The binding threshold of a well with an algebraic tail in four dimensions

(a) A particle in four dimensions has H = −∇² + V with V = gP and P = 1/(1 + r²)² − 2/(1 + r²)³ (ħ²/2m = 1). Enclose the coupling g* > 0 above which it has a negative level with angular momentum ℓ = 1.
(b) As in (a), with ℓ = 2.
(c) As in (a), with ℓ = 3.

Bounds are rounded outwards (lower ones down, upper ones up). Gaps and percentages come from the rounded numbers as printed.

(a) Writing ψ = rYf(r), with Y a spherical harmonic, makes f a radial function in 6 dimensions, with ∇²f = f″ + 5f′/r and weight r⁵. Put y = 1/(1 + r²) ∈ (0, 1], so that y′ = −2ry², r² = 1/y − 1 and P = y² − 2y³. For real W(r), integrating ‖f′ + Wf‖² by parts gives H = A†A + U, with A = d/dr + W and U = V + div W − W², where div W = W′ + 5W/r. As A†A ≥ 0, H ≥ inf U, and a number lies under U if the difference can be written with no negative term. If U ≥ 0 at some g, nothing binds there or at any smaller g.

At g = 68, W = r(3y + 10y²) has
  div W = 12y + 26y² + 40y³ and W² = 9y + 51y² + 40y³ − 100y⁴
  U = 3y + 43y² − 136y³ + 100y⁴ = y(y − 7/10)²(4 + 100y) + y(26/25 − 2y/5) ≥ 0
so g* ≥ 68.

At g = 72, W = r(4y + 12y² − 4y³) has
  div W = 16y + 32y² + 48y³ − 24y⁴ and W² = 16y + 80y² + 16y³ − 208y⁴ + 112y⁵ − 16y⁶
  U = 24y² − 112y³ + 184y⁴ − 112y⁵ + 16y⁶ = y²(1 − y)[(y − 1/2)²(80 − 16y) + 4(1 − y)] ≥ 0
so g* ≥ 72.

Take f = φ = y⁵. Averaging over the normalized φ², ⟨yⁿ⁺¹⟩/⟨yⁿ⟩ = (n + 7)/(n + 10), so ⟨y⟩ = 7/10, ⟨y²⟩ = 28/55 and ⟨y³⟩ = 21/55. Then
  kinetic = ⟨100y − 100y²⟩ = 70 − 560/11 = 210/11
  potential/g = ⟨y² − 2y³⟩ = 28/55 − 42/55 = −14/55
so it binds once g > (210/11)/(14/55) = 75, and g* ≤ 75.

So 72.0 ≤ g* ≤ 75.0, a gap of 4.0% of g* itself. Numerically (uncertified) g* ≈ 74.32. On the same scale the lower bounds 68.0 and 72.0 miss it by 8.5% and 3.1%, and the upper by 0.91%.

(b) Writing ψ = r²Yf(r), with Y a spherical harmonic, makes f a radial function in 8 dimensions, with ∇²f = f″ + 7f′/r and weight r⁷. For real W(r), integrating ‖f′ + Wf‖² by parts gives H = A†A + U, with A = d/dr + W and U = V + div W − W², where div W = W′ + 7W/r.

At g = 137, W = r(6y + 12y²) has
  div W = 36y + 60y² + 48y³ and W² = 36y + 108y² − 144y⁴
  U = 89y² − 226y³ + 144y⁴ = 144y²(y − 113/144)² + 47y²/144 ≥ 0
so g* ≥ 137.

Take f = φ = y⁸. Averaging over the normalized φ², ⟨yⁿ⁺¹⟩/⟨yⁿ⟩ = (n + 12)/(n + 16), so ⟨y⟩ = 3/4, ⟨y²⟩ = 39/68 and ⟨y³⟩ = 91/204. Then
  kinetic = ⟨256y − 256y²⟩ = 192 − 2496/17 = 768/17
  potential/g = ⟨y² − 2y³⟩ = 39/68 − 91/102 = −65/204
so it binds once g > (768/17)/(65/204) = 9216/65, and g* ≤ 9216/65 < 141.8.

So 137.0 ≤ g* ≤ 141.8, a gap of 3.4% of g* itself. Numerically (uncertified) g* ≈ 141.04. On the same scale the lower bound misses it by 2.9%, and the upper by 0.54%.

(c) Writing ψ = r³Yf(r), with Y a spherical harmonic, makes f a radial function in 10 dimensions, with ∇²f = f″ + 9f′/r and weight r⁹. For real W(r), integrating ‖f′ + Wf‖² by parts gives H = A†A + U, with A = d/dr + W and U = V + div W − W², where div W = W′ + 9W/r.

At g = 222, W = r(8y + 15y²) has
  div W = 64y + 106y² + 60y³ and W² = 64y + 176y² − 15y³ − 225y⁴
  U = 152y² − 369y³ + 225y⁴ = 225y²(y − 41/50)² + 71y²/100 ≥ 0
so g* ≥ 222.

Take f = φ = y¹⁰. Averaging over the normalized φ², ⟨yⁿ⁺¹⟩/⟨yⁿ⟩ = (n + 15)/(n + 20), so ⟨y⟩ = 3/4, ⟨y²⟩ = 4/7 and ⟨y³⟩ = 34/77. Then
  kinetic = ⟨400y − 400y²⟩ = 300 − 1600/7 = 500/7
  potential/g = ⟨y² − 2y³⟩ = 4/7 − 68/77 = −24/77
so it binds once g > (500/7)/(24/77) = 1375/6, and g* ≤ 1375/6 < 229.2.

So 222.0 ≤ g* ≤ 229.2, a gap of 3.2% of g* itself. Numerically (uncertified) g* ≈ 228.52. On the same scale the lower bound misses it by 2.9%, and the upper by 0.30%.